Ground-state bootstrap of a soft mode with two components

On the whole of ℝ², with ħ = 1, H = ½(p_x² + p_y²) + V and
  V = 0.5(x² + y²) + 0.25(x² + y²)² + 3x²y² + 0.5(x³ − 3xy²) + xy.
Bound the ground energy E₀ on both sides.

Bounds, including derived ones, are rounded outwards (lower ones down, upper ones up). Widths, growth factors and percentages come from the printed numbers, and keep two significant digits.

Expanded, V = 0.25x⁴ + 3.5x²y² + 0.25y⁴ + 0.5x³ − 1.5xy² + 0.5x² + xy + 0.5y². The partial derivatives of V are
  V_x = x³ + 7xy² + 1.5x² − 1.5y² + x + y
  V_y = 7x²y + y³ − 3xy + x + y
Stationarity, ⟨[H, O]⟩ = 0, gives
  O = xp_x: ⟨p_x²⟩ = ⟨x⁴⟩ + 7⟨x²y²⟩ + 1.5⟨x³⟩ − 1.5⟨xy²⟩ + ⟨x²⟩ + ⟨xy⟩
  O = yp_y: ⟨p_y²⟩ = 7⟨x²y²⟩ + ⟨y⁴⟩ − 3⟨xy²⟩ + ⟨xy⟩ + ⟨y²⟩
  O = p_x: ⟨x³⟩ + 7⟨xy²⟩ + 1.5⟨x²⟩ − 1.5⟨y²⟩ + ⟨x⟩ + ⟨y⟩ = 0
  O = p_y: 7⟨x²y⟩ + ⟨y³⟩ − 3⟨xy⟩ + ⟨x⟩ + ⟨y⟩ = 0
So E₀ = ⟨ε⟩, with ε = 0.75x⁴ + 10.5x²y² + 0.75y⁴ + 1.25x³ − 3.75xy² + x² + 2xy + y².

Every state has ⟨O†O⟩ ≥ 0, and the ground state also has ⟨O†[H, O]⟩ ≥ 0, as O cannot lower its energy. For O = ∂_x + W, with a polynomial W, these are ⟨P⟩ ≥ 0 and ⟨N⟩ ≥ 0, where
  P = xV_x + W² − W_x, N = ½V_xx − 2WV_x + 0.5|∇W|², and likewise in the other variables.

From below:
  O = ∂_x − 0.3 + 1.3x + 0.3y + 0.4x² + 0.1xy + 0.4y²: P₁ = 1.16x⁴ + 0.08x³y + 7.33x²y² + 0.08xy³ + 0.16y⁴ + 2.54x³ + 0.5x²y − 0.4xy² + 0.24y³ + 2.45x² + 1.72xy − 0.15y² − 1.58x − 0.28y − 1.21
  O = ∂_y + 0.2x + 1.3y − 0.1x² − 1.5xy − 0.1y²: P₂ = 0.01x⁴ + 0.3x³y + 9.27x²y² + 0.3xy³ + 1.01y⁴ − 0.04x³ − 0.86x²y − 6.94xy² − 0.26y³ + 0.04x² + 1.52xy + 2.69y² + 1.5x + 0.2y − 1.3
  ε − 0.5P₁ − 0.5P₂ = 0.165x⁴ − 0.19x³y + 2.2x²y² − 0.19xy³ + 0.165y⁴ + 0.18x²y − 0.08xy² + 0.01y³ − 0.245x² + 0.38xy − 0.27y² + 0.04x + 0.04y + 1.255
This equals 1.08 + vᵀGv, where the positive pivots of G's Gaussian elimination show that it is a sum of squares:
  v = (y², xy, x², y, x, 1), G = [0.165, −0.095, 0.13, 0.005, −0.014, −0.15; −0.095, 1.94, −0.095, −0.026, 0.11, 0.19; 0.13, −0.095, 0.165, −0.02, 0, −0.14; 0.005, −0.026, −0.02, 0.03, 0, 0.02; −0.014, 0.11, 0, 0, 0.035, 0.02; −0.15, 0.19, −0.14, 0.02, 0.02, 0.175], pivots ≈ 0.17, 1.9, 0.062, 0.020, 0.024, 0.010
Hence E₀ ≥ 1.08.

From above:
  O = ∂_x + 2.8x + 0.1y: N₃ = −5.6x⁴ − 0.2x³y − 39.2x²y² − 1.4xy³ − 8.4x³ − 0.3x²y + 8.4xy² + 0.3y³ − 4.1x² − 5.8xy + 3.3y² + 1.5x + 4.425
  O = ∂_y + 0.1x + 3.7y: N₄ = −1.4x³y − 51.8x²y² − 0.2xy³ − 7.4y⁴ + 0.6x²y + 22.2xy² + 3.3x² − 7.6xy − 5.9y² − 1.5x + 7.35
  −ε − 0.19N₃ − 0.14N₄ − 0.13V_x + 0.02V_y = 0.314x⁴ + 0.234x³y + 4.2x²y² + 0.294xy³ + 0.286y⁴ + 0.216x³ + 0.113x²y − 1.864xy² − 0.037y³ − 0.878x² + 0.106xy − 0.606y² − 0.185x − 0.11y − 1.86975
This equals −2.77 + vᵀGv:
  v = (y², xy, x², y, x, 1), G = [0.286, 0.147, 0.25, −0.0185, 0.038, −0.46; 0.147, 3.7, 0.117, −0.97, 0.06, 0.06; 0.25, 0.117, 0.314, −0.0035, 0.108, −0.48; −0.0185, −0.97, −0.0035, 0.314, −0.007, −0.055; 0.038, 0.06, 0.108, −0.007, 0.082, −0.0925; −0.46, 0.06, −0.48, −0.055, −0.0925, 0.90025], pivots ≈ 0.29, 3.6, 0.095, 0.057, 0.018, 0.036
Hence E₀ ≤ 2.77.

Give weight 1 to x and y and weight 2 to each momentum. Both conditions, for all O up to a total weight, and stationarity, for products of two such O, form a semidefinite program in the moments. Its least and greatest ⟨H⟩ bound E₀, and its duals are checked exactly. The width between the bounds is relative to the zero-point energy, E₀ − min V ≈ 1.50.

constraints | free moments | lower | upper | width | seconds
⟨V⟩ with position moments only | 14 | −0.0036 | none | — | 0.02
weight 2, without ⟨O†[H, O]⟩ ≥ 0 | 11 | 1.14 | none | — | 0.02
weight 2 (8 operators) | 17 | 1.14 | 2.43 | 0.86 | 0.04
weight 3 (16 operators) | 35 | 1.4939 | 1.558 | 0.043 | 0.1
weight 4 (30 operators) | 52 | 1.499955 | 1.5013 | 9.0×10⁻⁴ | 0.5
weight 5 (50 operators) | 85 | 1.50001014 | 1.5000136 | 2.3×10⁻⁶ | 3
weight 6 (80 operators) | 115 | 1.50001036 | 1.50001039 | 2.0×10⁻⁸ | 11

Trial states give E₀ ≤ 1.554 (Hartree product) and E₀ ≤ 1.50001037 (44 oscillator states a variable). The bootstrap's upper bound passes the first at weight 4.

With constraints left out at weight 4, each bound's distance from the opposite end of the best interval, [1.50001036, 1.50001037], grows by the factor in brackets:

restriction | lower | upper
momenta appear in no product | 1.486 (×250) | 2.36 (×670)
no product of two momenta | 1.49965 (×6.5) | 1.5017 (×1.3)
⟨O†O⟩ only without momenta | 1.19 (×5600) | 1.62 (×93)
⟨O†[H, O]⟩ ≥ 0 only to weight 3, stationarity kept | 1.4940 (×110) | 1.556 (×43)
⟨O†O⟩ only to weight 3 | 1.4963 (×67) | 1.520 (×16)

The same constraints bound other means. The further columns are uncertified.

mean of | certified at weight 4 | a loose optimum at weight 2, without ⟨O†[H, O]⟩ ≥ 0 | Hartree product state
x | [−0.0267, −0.0255] | 0.00027 | 0.0032
y | [−0.0204, −0.0191] | −0.047 | −0.00088
x² | [0.2924, 0.2938] | 0.39 | 0.27
y² | [0.2819, 0.2831] | 0.40 | 0.26
xy | [−0.03232, −0.03135] | −0.077 | 0 within 10⁻⁴
x⁴ | [0.2622, 0.2640] | 0.31 | 0.21
p_x² | [0.9085, 0.9099] | 0.66 | 0.95

The covariance of x and y is in [−0.0329, −0.0318], so they are anticorrelated. A Gaussian with variances 0.26 and 0.26 gives E₀ ≤ 1.5596, above the best upper bound by 4.0% of the zero-point energy. The harmonic approximation min V + ½Σω, with min V ≈ −0.0035 and ω ≈ 0.59, 1.68, gives 1.1315, which is provably too low.